Sum-rule bounds on the polarizability of FCCl

FCCl lies in the yz plane, with z pointing from C to Cl and F on the +y side. It has F–C = 1.29 Å, C–Cl = 1.76 Å and ∠FCCl = 107°. Ĥ is the Coulomb Hamiltonian of 8 electrons (24 more are frozen) in 8 orbitals: 11a′² 3a″² 12a′² 13a′² of Hartree–Fock (RHF) in aug-cc-pVDZ, and the 4 virtual combinations spanning their coupled response to an electric field along x. Its rounded integrals define a finite-basis problem, not the continuum one. Energies are in Eh, with totals counted from E(RHF) = −596.726 Eh. The Fock levels are 11a′ −0.687 (42% on Cl), 3a″ −0.508 (92% on Cl), 12a′ −0.507 (84% on Cl), 13a′ −0.433 (58% on C), v₁ 0.074, v₂ 0.255, v₃ 0.409 and v₄ 0.423. Percentages are uncertified weights of orbitals on atoms and, below, of vectors in excitations i → a of the RHF determinant (only the largest are listed).

ψ is the lowest of 900 ¹A′ states (in Cs). An excited state n, at ω above it, has strength s = |⟨n|X|ψ⟩|², where X sums the electrons' coordinates. Bound α_xx = 2Σs/ω in atomic units, from the sums m_k = Σsωᵏ, which are expectation values in ψ, and a sharp floor under ω. Bounds are rounded outwards. Widths are taken from the printed bounds; other table entries, intermediate steps and diagnostics use unrounded values.

X takes ψ into 864 excited ¹A″ states, as 43% 3a″ → v₂, 20% 12a′ → v₄ and 9.6% 11a′ → v₁. The lowest (95% 13a′ → v₁) has ω ≥ Δ = 0.214. Both ψ and Δ come from an untimed diagonalization, and are then verified. The sums are m₀ = 5.04979, m₁ = 3.08322, m₂ = 2.01462 and m₃ = 1.37974. Putting every ω at Δ gives Unsöld's α_xx ≤ 2m₀/Δ = 10.100/0.214 ≈ 47.2. The mean is a₁ = m₁/m₀ = 0.61056, so by convexity α_xx ≥ 10.100/0.61056 ≈ 16.5. With the variance b₁² = m₂/m₀ − a₁² ≈ 0.02616, the worst case is a 2×2 matrix with elements a₁, b₁ and a* that has one level at Δ. That needs a* = 0.214 + 0.02616/(0.61056 − 0.214) ≈ 0.2800, so α_xx ≤ 10.100/(0.61056 − 0.02616/0.2800) ≈ 19.6. From m₃ the true element is a₂ ≈ 0.5224, and 10.100/(0.61056 − 0.02616/0.5224) > 18.01 is a lower bound again. In general the sums through m_2k fix k Lanczos steps, and α_xx = 2m₀/(a₁ − b₁²/(a₂ − b₂²/…)). As the derivatives of 1/ω alternate in sign, this is too low when cut off after a_k (Gauss), and too high when closed by the a* that puts a pole at Δ (Radau):
k | a_k | b_k | a* | α_xx ≥ | ≤ | width/middle
1 | 0.6106 | 0.1617 | 0.2800 | 16.5 | 19.6 | 17%
2 | 0.5224 | 0.3094 | 0.6087 | 18.01 | 18.75 | 4.0%
3 | 1.000 | 0.6387 | 1.256 | 18.38 | 18.64 | 1.4%
4 | 1.566 | 0.5562 | 1.214 | 18.565 | 18.622 | 0.31%
5 | 1.619 | 0.6940 | 1.405 | 18.604 | 18.619 | 0.081%
6 | 1.997 | 0.9546 | 1.755 | 18.6134 | 18.6176 | 0.023%

The 6 steps take 6 ms. At k = 2, Gauss puts the rounded strengths 1.861 at 0.399 and 3.189 at 0.734, and Radau 0.472 at 0.214, 3.963 at 0.610 and 0.615 at 0.918. The uncertified spectrum's main lines are 0.401 at 0.215 (95% 13a′ → v₁), 1.21 at 0.506 (80% 3a″ → v₂) and 1.86 at 0.670 (68% 12a′ → v₄). Radau's pole at Δ gives 24% of its bound, and the real level 20% of α_xx. The upper side has 17% of the unrounded slack. The oscillator strengths sum to 2m₁ = 6.17, against 8 active electrons.

For comparison, coupled Hartree–Fock with all electrons and all of aug-cc-pVDZ gives α_xx = 21.7 (uncertified). At a frequency ν < 0.214, 2/ω becomes 1/(ω − ν) + 1/(ω + ν). At k = 6, the ν² coefficient of α_xx lies in [121.94, 122.90], and α_xx(ν) in:
ν | k = 1 | k = 2 | k = 6
0.064 | [16.7, 20.4] | [18.33, 19.33] | [19.1465, 19.1558]
0.13 | [17.3, 24.0] | [19.4, 22.0] | [21.472, 21.535]
0.19 | [18.3, 45.7] | [21.3, 36.7] | [32.5, 34.2]

Changing F–C from 1.29 Å, with new orbitals:
F–C | Δ | m₀ | a₁ | b₁ | α_xx at k = 1 | at k = 6
1.10 Å | 0.227 | 5.309 | 0.5902 | 0.145 | [17.9, 20.6] | [19.8519, 19.8553]
1.50 Å | 0.221 | 4.768 | 0.6396 | 0.197 | [14.9, 18.5] | [17.2283, 17.2317]

So α_xx falls at each step from 1.10 Å to 1.50 Å.